The best shape of cluster for the t–J model on the sawtooth chain at n = 2/3

Spin-½ electrons move on an infinite one-dimensional lattice with sites A and B in each cell, and the operators c are projected so that no site is doubly occupied. Each cell's bonds, with the far end's cell offset in brackets, are of two types:
  α (base): A–A(1), with t = −1, J = 1
  β (teeth): A–B, B–A(1), with t = −1.5, J = 2.25
Coordination numbers are 4 for A, and 2 for B.

  H = Σ_bonds [−t T_ij + J(S_i·S_j − (1/4) n_i n_j)],

with T_ij = Σ_σ (c†_iσ c_jσ + h.c.), n_i = n_i↑ + n_i↓ and S_i the spin at i. There are n = 2/3 electrons per site, or 4/3 per cell, and e is the ground-state energy per site.

Which of these clusters of five sites gives the highest lower bound on e? Sites are named by position, so B1 is site B of cell 1.
  (a) A0 A1 A2 A3 B3
  (b) B0 A1 A2 A3 B3
  (c) A0 B0 A1 A2 A3
  (d) A0 A1 B1 A2 A3
  (e) A0 B0 A1 A2 B2
  (f) A0 A1 B1 A2 B2
  (g) B0 A1 B1 A2 B2
  (h) A0 B0 A1 B1 A2

Bounds are rounded outwards (lower ones down, upper ones up). Gaps come from the printed numbers.

Averaging a ground state over the lattice's symmetries keeps its energy and gives equivalent terms equal means. So if a cluster operator h has the same total coefficient, for each type of term, as one cell of H − μ Σ n_i, then 2e − (4/3)μ = ⟨h⟩, which is at least the lowest level λ of h over all sectors of particle number and Sᶻ. Each bound has its own best μ, and a cluster's means refer to a mixture of the lowest states of h with the right density. A cell has one α bond and two β bonds, so with the sites numbered as listed, equal weights are:
cluster | bonds | shape | weight of a bond (α, β) | of a site (A, B)
(a) | α 12 23 34, β 45 | path | 1/3, 2 | 1/4, 1
(b) | α 23 34, β 12 45 | path | 1/2, 1 | 1/3, 1/2
(c) | α 13 34 45, β 12 23 | triangle, two dangling sites | 1/3, 1 | 1/4, 1
(d) | α 12 24 45, β 23 34 | triangle, two dangling sites | 1/3, 1 | 1/4, 1
(e) | α 13 34, β 12 23 45 | triangle, two dangling sites | 1/2, 2/3 | 1/3, 1/2
(f) | α 12 24, β 23 34 45 | triangle, two dangling sites | 1/2, 2/3 | 1/3, 1/2
(g) | α 24, β 12 23 34 45 | triangle, two dangling sites | 1, 1/2 | 1/2, 1/3
(h) | α 13 35, β 12 23 34 45 | two triangles | 1/2, 1/2 | 1/3, 1/2

Upper bounds come from trial states. Uncorrelated sites, filled at random, have energy −11/36. A Fermi sea with one fixed spin direction on each site in a tripled cell (a net spin of 0.17 per site, densities that differ by up to 0.52 on equivalent sites) gives e ≤ −1.0856. Matrix-product states of bond dimension 16, 40 and 100 give e ≤ −1.4441, −1.4462 and −1.4468. A gap is the distance from a lower bound to −1.4468, relative to the energy −11/36 + 1.4468 ≈ 1.1412 gained over the uncorrelated sites.

Each bound is at its best μ. N lists the particle numbers in one optimal mixture, with uncertified probabilities.
cluster | equal weights | optimized weights | gap | N | seconds
(a) | −2.3732 | −2.1398 | 61% | 3 (0.66), 4 (0.34) | 0.1
(b) | −2.1534 | −2.1082 | 58% | 3 (0.66), 4 (0.34) | <0.1
(c) | −1.9194 | −1.5890 | 12% | 3 (0.43), 4 (0.57) | 0.1
(d) | −1.8655 | −1.5840 | 12% | 3 (0.45), 4 (0.55) | 0.1
(e) | −1.7770 | −1.5847 | 12% | 3 (0.60), 4 (0.40) | 0.2
(f) | −1.7858 | −1.5382 | 8.0% | 2 (0.03), 3 (0.55), 4 (0.42) | 0.1
(g) | −1.6246 | −1.5191 | 6.3% | 2 (0.008), 3 (0.696), 4 (0.296) | 0.1
(h) | −1.5377 | −1.5051 | 5.1% | 3 (0.61), 4 (0.39) | 0.1

Cluster (h) is best either way. Here a cluster with more bonds always gives the better optimized bound. Reweighting helps (c) most, by 0.3304.

The weights of (a), at μ = −1.53, round to
  h = 0.06 T_12 + 0.22 T_23 + 0.72 T_34 + 3 T_45 + 0.58 S_2·S_3 + 0.42 S_3·S_4 + 4.5 S_4·S_5 − 0.08 n_1 n_2 + 0.69 n_2 n_3 − 0.86 n_3 n_4 − 1.125 n_4 n_5 + 0.03 n_1 − 0.44 n_2 − 0.01 n_3 + 1.95 n_4 + 1.53 n_5.
With 0, 1, 2, … electrons the lowest levels are about 0.00, −1.45, −2.209, −2.240, −2.239, −2.13. The proved minimum gives e ≥ [−2.2401 − 1.53 × 4/3]/2 ≥ −2.1401. A separate certificate, not shown, has less rounded coefficients, and its own minimum over all particle numbers gives −2.1398.

The weights of (g), at μ = −1.28, round to
  h = T_24 + 0.63(T_12 + T_45)/2 + 2.37(T_23 + T_34)/2 + S_2·S_4 + 0.86(S_1·S_2 + S_4·S_5)/2 + 3.64(S_2·S_3 + S_3·S_4)/2 − 0.25 n_2 n_4 − 0.345(n_1 n_2 + n_4 n_5)/2 − 0.78(n_2 n_3 + n_3 n_4)/2 + 1.28(n_2 + n_4)/2 + 0.43(n_1 + n_5)/2 + 0.85 n_3.
The levels are about 0.00, −0.53, −1.335, −1.332, −1.329, −0.72. The proved minimum gives e ≥ [−1.3348 − 1.28 × 4/3]/2 ≥ −1.5208. A separate certificate with less rounded coefficients gives −1.5191.

For (h), at μ = −1.28, h is the sum over rows of the coefficient times the average of the operators.
operators | equal share | mean at equal shares (uncertified) | optimized coefficient, rounded
T_ij on β bonds, total 3:
  T_12, T_45 | 1/2 | −0.72 | 1.21
  T_23, T_34 | 1/2 | −0.32 | 1.79
S_i·S_j on β bonds, total 4.5:
  S_1·S_2, S_4·S_5 | 1/2 | −0.15 | 1.65
  S_2·S_3, S_3·S_4 | 1/2 | −0.25 | 2.85
n_i n_j on β bonds, total −1.125:
  n_1 n_2, n_4 n_5 | 1/2 | 0.25 | −1.09
  n_2 n_3, n_3 n_4 | 1/2 | 0.51 | −0.035
n_i on A, total 1.28:
  n_1, n_5 | 2/3 | 0.62 | 1.05
  n_3 | 1/3 | 0.87 | 0.23
The terms that leave no choice add (T_13 + T_35)/2 + (S_1·S_3 + S_3·S_5)/2 − 0.25(n_1 n_3 + n_3 n_5)/2 + 1.28(n_2 + n_4)/2.
The levels are about 0.00, −0.87, −1.20, −1.303, −1.304, −0.72. The proved minimum gives e ≥ [−1.3039 − 1.28 × 4/3]/2 ≥ −1.5053. A separate certificate with less rounded coefficients gives −1.5051. Equal weights let ⟨T_23⟩ exceed ⟨T_12⟩ by 0.40, and the optimum brings both to about −0.53.

The gap 0.0583 of (h) splits among the terms of H by the difference of their uncertified means:
term | coefficient per site | mean in the bound | in the best trial state | part of the gap
T_ij on α bonds | 0.5 | 0.0614 | 0.0580 | −0.0017
T_ij on β bonds | 1.5 | −0.5302 | −0.5200 | 0.0153
S_i·S_j on α bonds | 0.5 | −0.1400 | −0.0996 | 0.0202
n_i n_j on α bonds | −0.125 | 0.4822 | 0.5055 | −0.0029
S_i·S_j on β bonds | 2.25 | −0.1840 | −0.1689 | 0.0340
n_i n_j on β bonds | −0.5625 | 0.3488 | 0.3607 | −0.0067
These approximate parts add up to 0.0582.

Two shapes can share H, each adding its own λ. Pairing (h) with (a), (b), (c), (d), (e), (f) or (g) gains nothing at this precision.

Result: −1.5051 ≤ e ≤ −1.4468, a gap of 5.1%. The lower bound comes from the separate certificate for cluster (h). The best mean-field energy found, −1.0856, is too high by 0.3612 to 0.4195.

With J tripled, the optimized bounds become (a) −4.7964, (b) −4.7960, (c) −3.4326, (d) −3.4302, (e) −3.4326, (f) −3.3373, (g) −3.2775 and (h) −3.2775, so now (g) and (h) tie for best.